Moments of a positive wave function for a sextic potential on the line

(a) A particle on the line has H = −d²/dx² + V with V = 4x⁶ + 4x⁴ − x² (ħ²/2m = 1). E₀ is its lowest energy. Enclose E₀ by the method of Handy and Bessis, with no trial state.
(b) As in (a), with V = 4x⁶ + 8x⁴ − x².

Bounds are rounded outwards (lower ones down, upper ones up). Gaps and percentages come from the rounded numbers as printed.

(a) The ground state has no node, so work among even states. By symmetry all formulas are written for x > 0.

The lowest eigenfunction ψ is positive, so μₙ = (x²ⁿ e^(−x⁴/2 − x²/2), ψ) are moments of a positive measure; set μ₀ = 1. Moving H onto the test function gives Eμₙ = (H(x²ⁿ e^(−x⁴/2 − x²/2)), ψ), which fixes each next moment.

Eμ₀ = μ₀ + 4μ₁ gives μ₁ = (E − 1)/4. Now μ₁ ≥ 0, that is E ≥ 1.

Eμ₁ = −2μ₀ + 5μ₁ + 12μ₂ gives μ₂ = (E² − 6E + 13)/48. By Cauchy–Schwarz, μ₀μ₂ − μ₁² ≥ 0, that is 5 − E² ≥ 0. Its real zeros are near −2.24 and 2.2361. It is negative for E ≥ 2.24, so E₀ < 2.24.

Eμ₂ = −12μ₁ + 9μ₂ + 20μ₃ gives μ₃ = (E³ − 15E² + 211E − 261)/960. By Cauchy–Schwarz, μ₁μ₃ − μ₂² ≥ 0, that is −E⁴ + 6E³ + 184E² − 318E − 31 ≥ 0. Its real zeros are near −11.8, −0.0925, 1.75339 and 16.2. It is negative on [1, 1.753], so E₀ > 1.753.

Eμ₃ = −30μ₂ + 13μ₃ + 28μ₄ gives μ₄ = (E⁴ − 28E³ + 1006E² − 6604E + 11193)/26880. By Cauchy–Schwarz, μ₂μ₄ − μ₃² ≥ 0, that is −E⁶ + 20E⁵ + 703E⁴ − 8528E³ − 23491E² + 2972E + 125349 ≥ 0. Its real zeros are near −23.5, 1.88289, 12.9 and 32.8. It is negative on [1.883, 2.24], so E₀ < 1.883.

So 1.753 ≤ E₀ ≤ 1.883, a gap of 6.8% of the zero-point energy (1.90). Numerically (uncertified) E₀ ≈ 1.8413. On the same scale the lower bounds 1.000 and 1.753 miss it by 44% and 4.6%, and the upper bounds 2.240 and 1.883 by 21% and 2.2%.

(b) The lowest eigenfunction ψ is positive, so μₙ = (x²ⁿ e^(−x⁴/2 − x²), ψ) are moments of a positive measure; set μ₀ = 1. Moving H onto the test function gives Eμₙ = (H(x²ⁿ e^(−x⁴/2 − x²)), ψ), which fixes each next moment.

Eμ₀ = 2μ₀ + μ₁ gives μ₁ = E − 2. Now μ₁ ≥ 0, that is E ≥ 2.

Eμ₁ = −2μ₀ + 10μ₁ + 9μ₂ gives μ₂ = (E² − 12E + 22)/9. By Cauchy–Schwarz, μ₀μ₂ − μ₁² ≥ 0, that is −4E² + 12E − 7 ≥ 0. Its real zeros are near 0.793 and 2.20711. It is negative for E ≥ 2.208, so E₀ < 2.208.

Eμ₂ = −12μ₁ + 18μ₂ + 17μ₃ gives μ₃ = (E³ − 30E² + 346E − 612)/153. By Cauchy–Schwarz, μ₁μ₃ − μ₂² ≥ 0, that is −4E⁴ + 60E³ + 229E² − 1380E + 1394 ≥ 0. Its real zeros are near −5.96, 1.57, 2.162722 and 17.2. It is negative on [2, 2.1627], so E₀ > 2.1627.

Eμ₃ = −30μ₂ + 26μ₃ + 25μ₄ gives μ₄ = (E⁴ − 56E³ + 1636E² − 15728E + 27132)/3825. By Cauchy–Schwarz, μ₂μ₄ − μ₃² ≥ 0, that is −4E⁶ + 172E⁵ − 95E⁴ − 36232E³ + 185360E² − 414800E + 391884 ≥ 0. Its real zeros are near −14.7, 2.171218, 16.0 and 36.4. It is negative on [2.1713, 2.208], so E₀ < 2.1713.

So 2.1627 ≤ E₀ ≤ 2.1713, a gap of 0.39% of the zero-point energy (2.20). Numerically (uncertified) E₀ ≈ 2.16930. On the same scale the lower bounds 2.0000 and 2.1627 miss it by 7.7% and 0.30%, and the upper bounds 2.2080 and 2.1713 by 1.8% and 0.091%.